The two lowest ⁴S levels of Fe²³⁺, by Lehmann's method

Fe²³⁺ has three electrons around a clamped point nucleus of charge Z = 26. In the continuum, H = Σᵢ(pᵢ²/2 − 26/rᵢ) + Σᵢ<ⱼ 1/rᵢⱼ hartree. The sector ⁴S has spin 3/2, L = 0 and even parity, with multiplets at E₁ ≤ E₂ ≤ …. Enclose E₁ and E₂.

Bounds and ranges are rounded outwards (lower ends down, upper ends up), with c and η rounded up. Gaps and the last table's ranges come from the printed numbers.

For a large nuclear charge Z, first-order perturbation theory gives:
order as Z → ∞ | configuration | energy | at Z = 26
1 | 93.8% 1s2s3s and 6.2% 1s2p3p | −(49/72)Z² + 0.3539Z | −450.85
2 | 93.8% 1s2p3p and 6.2% 1s2s3s | −(49/72)Z² + 0.4242Z | −449.03
3 | 97.4% 1s2s4s and 2.6% 1s2p4p | −(21/32)Z² + 0.2909Z | −436.06

Lehmann's method needs a proved count of the ⁴S levels below some ρ. Bazley's inequality 1/r₁₂ ≥ P(P r₁₂ P)⁻¹P gives solvable Hamiltonians below H, where P projects on pairs from a set of hydrogenic and compact Slater-type orbitals. All omitted orbitals of each l are lowered to the first of them (marked ≥) and feel no repulsion, so the lowest state that uses one is infinitely degenerate, and caps every bound.
orbitals | states | cap (core + omitted orbitals) | E₁ ≥ | E₂ ≥ | E₃ ≥
no repulsion | – | – | −460.056 | −460.056 | −443.625
1s–4s, 2p–4p | 16 | ³S + ≥5s at −431.662 | −451.859 | −450.495 | −437.018
1s–4s, 2p–4p + 5 compact | 90 | ³S + ≥5s at −431.216 | −451.079 | −449.521 | −436.357
1s–5s, 2p–5p + 14 compact | 576 | ³S + ≥6s at −427.062 | −451.015 | −449.326 | −436.200
1s–7s, 2p–5p + 25 compact | 1909 | ³P° + ≥6p at −426.106 | −451.004 | −449.280 | −436.187

From above, 450 Gaussians exp(−Σ aᵢⱼ rᵢ·rⱼ), projected on ⁴S, give E₁ ≤ −450.99496 and E₂ ≤ −449.25848. E₁ and E₂ are at least 1.7 apart; E₂ and E₃ are at least 13 apart. So exactly two levels lie below ρ = −436.187.

If (H − x)(H − ρ)/(H + c) is negative on a j-dimensional trial space, with H + c > 0, at least j levels lie between x and ρ. For normalized Ritz vectors ψᵢ with values Uᵢ, the inverse is needed only on Rᵢ = (H − Uᵢ)ψᵢ, and only from above (Goerisch). Split H into kinetic and potential energy, T + V. In this sector H ≥ −451.004, so a dilation gives 0.85T + V ≥ −451.004/0.85. Hence H + c ≥ 0.15(T + 40) for c = 537 ≥ 0.15 × 40 + 451.004/0.85. Heat kernels then give a matrix η ≥ ⟨Rᵢ,(T + 40)⁻¹Rⱼ⟩. As (ρ + c)/0.15 ≤ 673, level i loses about 673ηᵢᵢ/(ρ − Uᵢ) while that is well below the spacings. Otherwise a higher vector's loss can drag down the levels beneath it. The proved bounds solve the whole 2×2 problem, in ball arithmetic.
10 Gaussians (1.3 s): U = −450.213, −435.391. The last isn't below ρ, so this count gives no lower bound.
30 Gaussians (3.6 s):
  U₁ = −450.881, ‖R₁‖² = 26800, η₁₁ = 0.0964, proved E₁ ≥ −460.18
  U₂ = −448.996, ‖R₂‖² = 35400, η₂₂ = 0.226, proved E₂ ≥ −454.23
80 Gaussians (8.0 s):
  U₁ = −450.988, ‖R₁‖² = 8450, loss ≈ 673 × 0.00689/14.8 = 0.31, proved E₁ ≥ −451.305
  U₂ = −449.245, ‖R₂‖² = 8440, loss ≈ 673 × 0.0122/13.1 = 0.63, proved E₂ ≥ −449.863
200 Gaussians (26 s):
  U₁ = −450.9946, ‖R₁‖² = 2360, loss ≈ 673 × 4.00×10⁻⁴/14.8 = 0.018, proved E₁ ≥ −451.0128
  U₂ = −449.2576, ‖R₂‖² = 3940, loss ≈ 673 × 0.00103/13.1 = 0.053, proved E₂ ≥ −449.3101
450 Gaussians (120 s):
  U₁ = −450.99496, ‖R₁‖² = 748, loss ≈ 673 × 3.93×10⁻⁵/14.8 = 0.0018, proved E₁ ≥ −450.99675
  U₂ = −449.25848, ‖R₂‖² = 892, loss ≈ 673 × 1.12×10⁻⁴/13.1 = 0.0058, proved E₂ ≥ −449.26422

Lower bounds with 450 Gaussians, and gaps relative to binding energies of about 33.3 and 31.6:
method | E₁ | E₂
comparison Hamiltonian | −451.004 (0.027%) | −449.280 (0.068%)
Lehmann without the weight 1/(H + c) | −519.2 (205%) | −499.9 (160%)
one vector, ρ = the next comparison level | −451.0076 (0.038%) | −449.26422 (0.018%)
one vector, ρ = the bound just proved for the level above | −451.0075 (0.038%) | −449.26422 (0.018%)
both vectors together | −450.99675 (0.0054%) | −449.26422 (0.018%)
For E₁, moving ρ from −449.280 to −436.187 by including the higher vector narrows the gap by a factor of 7.1.

The ⁴S continuum starts at the lowest ³S level of Fe²⁴⁺, which a separate calculation puts in [−417.6616, −417.6614]. The best enclosures follow, with each binding energy also written as 288/ν². The last two columns are the trial states', and uncertified.
i | Eᵢ | Eᵢ − E₁ | binding | ν | ⟨Σrᵢ⟩ | repulsion
1 | [−450.99675, −450.99496] | 0 | [33.3333, 33.3354] | [2.939296, 2.939390] | 0.831 | 8.918
2 | [−449.26422, −449.25848] | [1.7307, 1.7383] | [31.5968, 31.6029] | [3.01878, 3.01909] | 0.773 | 10.56